Lowest energy at 2 flux quanta per cell in a hexagonal lattice with plane group p31m

A spinless charge in the infinite plane has H = (−i∇ − A)² + V, with

V = 0.2 C₁ − 0.2 C₂ − 0.05 C₃
C₁ = cos x + cos y + cos(x − y)
C₂ = sin(2x − y) − sin(x − 2y) − sin(x + y)
C₃ = sin(3x − 2y) + sin(3x − y) − sin(2x − 3y) − sin(2x + y) − sin(x − 3y) − sin(x + 2y)

The coordinates are the phases bᵢ·r of the cell's reciprocal basis, so ∇² = ∂x² + ∂x∂y + ∂y², with energies in units of ħ²b₁²/2m. Reciprocal vectors G = (h, j) have integer entries, and |G|² = h² + hj + j². Lengths are in units of 1/b₁. The field B = curl A is uniform, and B times the cell's area is 2π × 2. Bound the bottom E₀ of the spectrum.

Bounds are rounded outwards (lower ones down, upper ones up) unless marked ≈, and the factors exp(−X/2) and √(1 − exp(−X)) below are rounded up. Percentages come from the printed numbers.

The cell's area is 4π²/√0.75, so B ≈ 0.2756644, and without V the Landau levels are (2n + 1)B. Term by term V ≥ −(0.2×3 + 0.2×3 + 0.05×6) = −1.5, and subdividing the cell proves V ≥ v = −0.525. Hence E₀ ≥ B + v ≥ −0.250. By the diamagnetic inequality, E₀ is also at least its value with no field, which plane waves put above −0.066. To mix the two, let K = (−i∇ − A)² ≥ B and write H = 0.7K + (0.3K + V). The bracket is at least the bottom of −0.3∇² + V, which plane waves put above −0.145. So E₀ ≥ 0.7B − 0.145 ≥ 0.047, better than either.

Let P project on the lowest Landau level. It turns a wave exp(iG·r) into exp(−X/2) times a unitary, with X = |G|²/2B. These are the waves of V and V²:

wave | G² | sum of coefficients' sizes ≤ | X | exp(−X/2) ≤
C₁ | 1 | 3 | 1.814 | 0.404
C₂ | 3 | 3 | 5.44 | 0.066
C₃ | 7 | 6 | 12.7 | 0.002
C₄ = cos(2x − y) + cos(x − 2y) + cos(x + y) | 3 | 3 | 5.44 | 0.066
C₆ = cos(3x − 2y) + cos(3x − y) + cos(2x − 3y) + cos(2x + y) + cos(x − 3y) + cos(x + 2y) | 7 | 6 | 12.7 | 0.002
C₇ = cos 3x + cos 3y + cos(3x − 3y) | 9 | 3 | 16.3 | 0.001
C₈ = cos(4x − 2y) + cos(2x − 4y) + cos(2x + 2y) | 12 | 3 | 21.8 | 0.001
C₉ = sin(4x − 2y) − sin(2x − 4y) − sin(2x + 2y) | 12 | 3 | 21.8 | 0.001
C₁₀ = cos(4x − 3y) + cos(4x − y) + cos(3x − 4y) + cos(3x + y) + cos(x − 4y) + cos(x + 3y) | 13 | 6 | 23.6 | 0.001
C₁₁ = sin(4x − 3y) + sin(4x − y) − sin(3x − 4y) − sin(3x + y) − sin(x − 4y) − sin(x + 3y) | 13 | 6 | 23.6 | 0.001
C₁₂ = cos 4x + cos 4y + cos(4x − 4y) | 16 | 3 | 29.0 | 0.001
C₁₃ = cos(5x − 3y) + cos(5x − 2y) + cos(3x − 5y) + cos(3x + 2y) + cos(2x − 5y) + cos(2x + 3y) | 19 | 6 | 34.5 | 0.001
C₁₄ = cos(5x − 4y) + cos(5x − y) + cos(4x − 5y) + cos(4x + y) + cos(x − 5y) + cos(x + 4y) | 21 | 6 | 38.1 | 0.001
C₁₅ = cos 5x + cos 5y + cos(5x − 5y) | 25 | 3 | 45.3 | 0.001
C₁₆ = cos(6x − 3y) + cos(3x − 6y) + cos(3x + 3y) | 27 | 3 | 49.0 | 0.001
C₁₇ = cos(6x − 4y) + cos(6x − 2y) + cos(4x − 6y) + cos(4x + 2y) + cos(2x − 6y) + cos(2x + 4y) | 28 | 6 | 50.8 | 0.001

So ‖PVP‖ ≤ 0.6×0.404 + 0.6×0.066 + 0.3×0.002 = 0.2826. Each wave leaks out of the level with amplitude √(1 − exp(−X)), so the squared coupling to higher levels is at most (0.6×0.915 + 0.6×0.998 + 0.3×1)² ≤ 2.097. It's also at most ‖PV²P‖, and
V² = 0.1275 + 0.0625 C₁ − 0.02 C₂ − 0.05 C₃ − 0.0025 C₄ − 0.0125 C₆ + 0.04 C₇ − 0.0225 C₈ − 0.02 C₉ + 0.01 C₁₀ − 0.01 C₁₁ + 0.0225 C₁₂ − 0.01 C₁₃ + 0.0025 C₁₄ + 0.0025 C₁₅ − 0.0025 C₁₆ − 0.00125 C₁₇
makes that at most 0.1275 + 0.1875×0.404 + 0.06×0.066 + 0.3×0.002 + 0.0075×0.066 + 0.075×0.002 + 0.12×0.001 + 0.0675×0.001 + 0.06×0.001 + 0.06×0.001 + 0.06×0.001 + 0.0675×0.001 + 0.06×0.001 + 0.015×0.001 + 0.0075×0.001 + 0.0075×0.001 + 0.0075×0.001 ≤ 0.209. The two blocks of H are at least B − 0.2826 ≥ −0.0070 and 3B + v ≥ 0.3019. The 2×2 matrix with that diagonal and squared coupling 0.209 gives E₀ ≥ −0.336, which is no improvement. From above, the level's Gaussian state damps each wave by exp(−X). Centred at (2/3, 4/3)π, where C₁ ≈ −1.50, C₂ ≈ 0 and C₃ ≈ 0, it gives E₀ ≤ 0.227.

The unitaries for (1, 0) and (0, 1) commute up to exp(±2πi × 1/2), so they reduce to 2×2 clock and shift matrices, times phases exp(iθ₁) and exp(iθ₂). Now let P keep N levels. At each θ, Ritz's method gives an upper bound. Any E < (2N + 1)B + v is a lower one if no eigenvalue falls below it on subtracting [PV²P − (PVP)²]/[(2N + 1)B + v − E] (Schur). The best state's energy is stationary in θ, so a grid of half-spacing δ misses it by at most ½Σ|V(G)|(|h| + |j|)²δ² ≈ 5.30δ², an allowance that the lower bounds include.

N | (2N + 1)B + v | E₀ ≥ | E₀ ≤ | width/(B − E₀) | allowance for θ | time
1 | 0.30 | −0.074 | 0.136 | 126% | 0.0045 | 1.8 s
2 | 0.85 | 0.054 | 0.127 | 44% | 0.0045 | 2.4 s
4 | 1.96 | 0.097 | 0.121 | 14% | 0.00050 | 2.5 s
8 | 4.16 | 0.1089 | 0.1108 | 1.1% | 5.5×10⁻⁵ | 5.4 s
32 | 17.39 | 0.109541 | 0.109598 | 0.034% | 5.5×10⁻⁵ | 19 s

So 0.109541 ≤ E₀ ≤ 0.109598, and the lattice lowers the energy by between 0.166066 and 0.166124. The lowest level's upper bound alone finds 84% of the proved 0.166066. At other fields:

flux quanta | B | E₀ | B − E₀
0 | 0 | [−0.066, −0.065] | [0.065, 0.066]
1 | 0.1378 | [−0.012, 0.008] | [0.129, 0.150]
2 | 0.2756644 | [0.109541, 0.109598] | [0.166066, 0.166124]
4 | 0.5513 | [0.331, 0.332] | [0.219, 0.221]